The ground-state spin of Cr₁₅ as a tube of 5 stacked triangles

All 15 sites are Cr³⁺ (s = 3/2). H = Σ J Sᵢ·Sⱼ over 27 bonds (model values, cm⁻¹):
J = 20 on 1–2, 1–3, 2–3, 4–5, 4–6, 5–6, 7–8, 7–9, 8–9, 10–11, 10–12, 11–12, 13–14, 13–15, 14–15
J = 8 on 1–4, 2–5, 3–6, 4–7, 5–8, 6–9, 7–10, 8–11, 9–12, 10–13, 11–14, 12–15
Without diagonalizing, which total spin from 1/2 to 45/2 has the least energy E(S)? M is the total Sᶻ.

Bounds are rounded outwards (lower ones down, upper ones up). Differences and the percentage come from the printed bounds.

Lieb–Mattis fails on the loop 1–2–3–1, with its 3 antiferromagnetic bonds. A best collinear state turns 2, 4, 6, 8, 10, 12, 14 down and frustrates 1–3, 4–6, 7–9, 10–12, 13–15, for an energy −891 + 2×225 = −441 and |M| = 3/2. A matrix-product state certifies E(1/2) ≤ −693.4. Any sector with a lower bound above that is out.

Split H − 46M into solvable pieces, whose minima add up to a lower bound. S(A) sums the spins on the sites A, and a ⊗ b → c gives the sizes of two spins and of their sum. M′ is a piece's own M:
  8 S₁·S₄ − 8M′ is least at 3/2 ⊗ 3/2 → 0: 8×(−3.75) − 8×0 = −30; likewise S₂·S₅, S₃·S₆, S₁₀·S₁₃, S₁₁·S₁₄ and S₁₂·S₁₅
  8 S₄·S₇ − 8M′ is least at 3/2 ⊗ 3/2 → 0: 8×(−3.75) − 8×0 = −30; likewise S₅·S₈, S₆·S₉, S₇·S₁₀, S₈·S₁₁ and S₉·S₁₂
  10 S(1,2,3)² − 38M′ is least at spin 3/2: 10×3.75 − 38×(3/2) = −19.5; likewise S(13,14,15)²
  10 S(4,5,6)² − 30M′ is least at spin 1/2: 10×0.75 − 30×(1/2) = −7.5; likewise S(10,11,12)²
  10 S(7,8,9)² − 30M′ is least at spin 1/2: 10×0.75 − 30×(1/2) = −7.5
The pieces' fields total 38 + 8 = 46 on 1, 2, 3, 13, 14, 15; 30 + 2×8 = 46 on 4…12. Subtract the squares' s(s+1) terms, 562.5. The sum is −6×30 − 6×30 − 2×19.5 − 2×7.5 − 7.5 − 562.5 = −984, so at M = S, E(S) ≥ −984 + 46S. That reaches −693.4 at S ≈ 6.32, and excludes S ≥ 13/2.

A moment bound minimizes ⟨H⟩ requiring only ⟨O†O⟩ ≥ 0 for spin polynomials O of a given degree (at degree 3, scalars and vectors on connected sites), and that S² acts as S(S+1) in the moments used. Optimality adds two facts about a sector's lowest state: ⟨[H, Sᵢ·Sⱼ×Sₖ]⟩ = 0, and ⟨[O, [H, O]]⟩ ≥ 0 for O = Σ c Sᵢ·Sⱼ. Certified bounds on E(S) (costs are for S = 1/2), with a dash where one wasn't run:
S | multiplets | degree 1 (15 moments, <0.1 s) ≥ | degree 2 (547, 0.6 s) ≥ | + optimality (547, 0.9 s) ≥ | + degree 3 (2704, 10 s) ≥ | trial ≤
1/2 | 4,833,010 | −920.39 | −721.73 | −716.80 | −698.65 | −693.40
3/2 | 8,976,188 | −911.92 | −712.58 | −707.63 | −690.14 | −683.52
5/2 | 1.2×10⁷ | −897.80 | −696.97 | −691.92 | – | –
7/2 | 1.3×10⁷ | −878.03 | −674.99 | – | – | –
9/2 | 1.3×10⁷ | −852.62 | −646.72 | – | – | –
11/2 | 1.2×10⁷ | −821.56 | −612.30 | – | – | –
The spins not listed are already excluded.

Degree 1 removes none; degree 2 removes S = 7/2, 9/2 and 11/2; optimality removes S = 5/2; degree 3 removes S = 3/2. E(1/2) is enclosed to 5.25 cm⁻¹ (0.76% of 693.4). So the ground state has S = 1/2, and not the collinear 3/2. The lowest level of another spin lies between −691.92 + 693.4 = 1.48 and −683.52 + 698.65 = 15.13 cm⁻¹ higher.

Uncertified, symmetrized ⟨Sᵢ·Sⱼ⟩ at S = 1/2 in the last relaxation (trial state in brackets), for one bond of each symmetry class: −1.67 (−1.64) on 1–2, −2.31 (−2.36) on 1–4, −1.55 (−1.53) on 4–5, −2.25 (−2.26) on 4–7, −1.56 (−1.53) on 7–8.